Inner projections for two particles in a three-dimensional trap, with dipolar repulsion

Two particles in ℝ³ have H = ½(p₁² + p₂² + r₁² + r₂²) + V in oscillator units, with V = 80/r³ at distance r. E is the lowest level with relative angular momentum 4 (as for bosons) and an unexcited centre of mass.

Bounds are rounded outwards (lower ones down, upper ones up). Gaps come from the printed numbers.

Write the state as f(r) times the free r⁴ exp(−r²/4). On f, H = 7 + K + V, and means ⟨…⟩ have the weight r¹⁰ exp(−r²/2). Here Krᵏ = k rᵏ − k(k + 9) rᵏ⁻², so Kr = −10/r + r and Kr² = −22 + 2r². Its levels are 0, 2, 4, 6, … ⟨Krᵏ⟩ = 0 and ⟨r⟩ = μ = (256/63)√(2/π) ≈ 3.242198 give ⟨r⁻¹⟩ = (1/10)μ, ⟨r²⟩ = 11, ⟨r³⟩ = 12μ, ⟨r⁴⟩ = 143, ⟨r⁵⟩ = 168μ, ⟨r⁶⟩ = 2145 and ⟨r⁷⟩ = 2688μ.

Schwarz's inequality gives V ≥ |g⟩⟨g|/⟨g²/V⟩ for any g. Choosing g = (K − ε)f makes this weaker repulsion solvable: it lifts as many of K's levels above ε as the quadratic form G = ⟨fg⟩ + ⟨g²/V⟩ has negative directions. Try f = 1, with Kf = 0 and 1/V = r³/80:
⟨r³f²⟩ = ⟨r³⟩ = 12μ.
So G ≈ 0.48633ε² − ε, negative from 0 to 2.056. K's next level is 2, so this proves only E − 7 ≥ 2.

At ε = 2.046, two levels must be lifted:
f = 1 − 0.047r − 0.06r²
g = 0.47/r − 0.726 + 0.049162r + 0.00276r²
⟨fg⟩ ≈ −0.07650
⟨g²/V⟩ ≈ 0.06824;
f = 1 − 1.6r + 0.71r²
g = 16/r − 17.666 + 1.6736r − 0.03266r²
⟨fg⟩ ≈ ⟨16/r − 43.266 + 41.2992r − 15.25328r² + 1.240512r³ − 0.0231886r⁴⟩ ≈ −27.01655
⟨g²/V⟩ ≈ ⟨3.2r − 7.0664r² + 4.5705345r³ − 0.75220944r⁴ + 0.049436001r⁵ − 0.0013664944r⁶ + 0.000013333445r⁷⟩ ≈ 27.01392.
G ≈ [[−0.00826, −0.000432], [−0.000432, −0.00263]] is negative definite, so E − 7 ≥ 2.046. Bazley's projection on 1, 2, 4, 8 and 16 of K's eigenfunctions gives 2.000, 2.0396, 2.04543, 2.046158 and 2.046173867.

Building f from the first n of 1, r, r², …, with Rayleigh–Ritz in the same, encloses E − 7. Gaps are relative to V's shift of this level, about 2.05.
n | lower | upper | gap | time
2 | 1.99 | 2.12 | 6.3% | 9 ms
3 | 2.046149 | 2.046197 | 0.0023% | 10 ms
4 | 2.046160 | 2.046196 | 0.0018% | 10 ms
6 | 2.0461715 | 2.0461752 | 0.00018% | 20 ms
8 | 2.046173836 | 2.046173891 | 2.7×10⁻⁶% | 30 ms
So, with Bazley's lower bound, 9.046173867 ≤ E ≤ 9.046173891.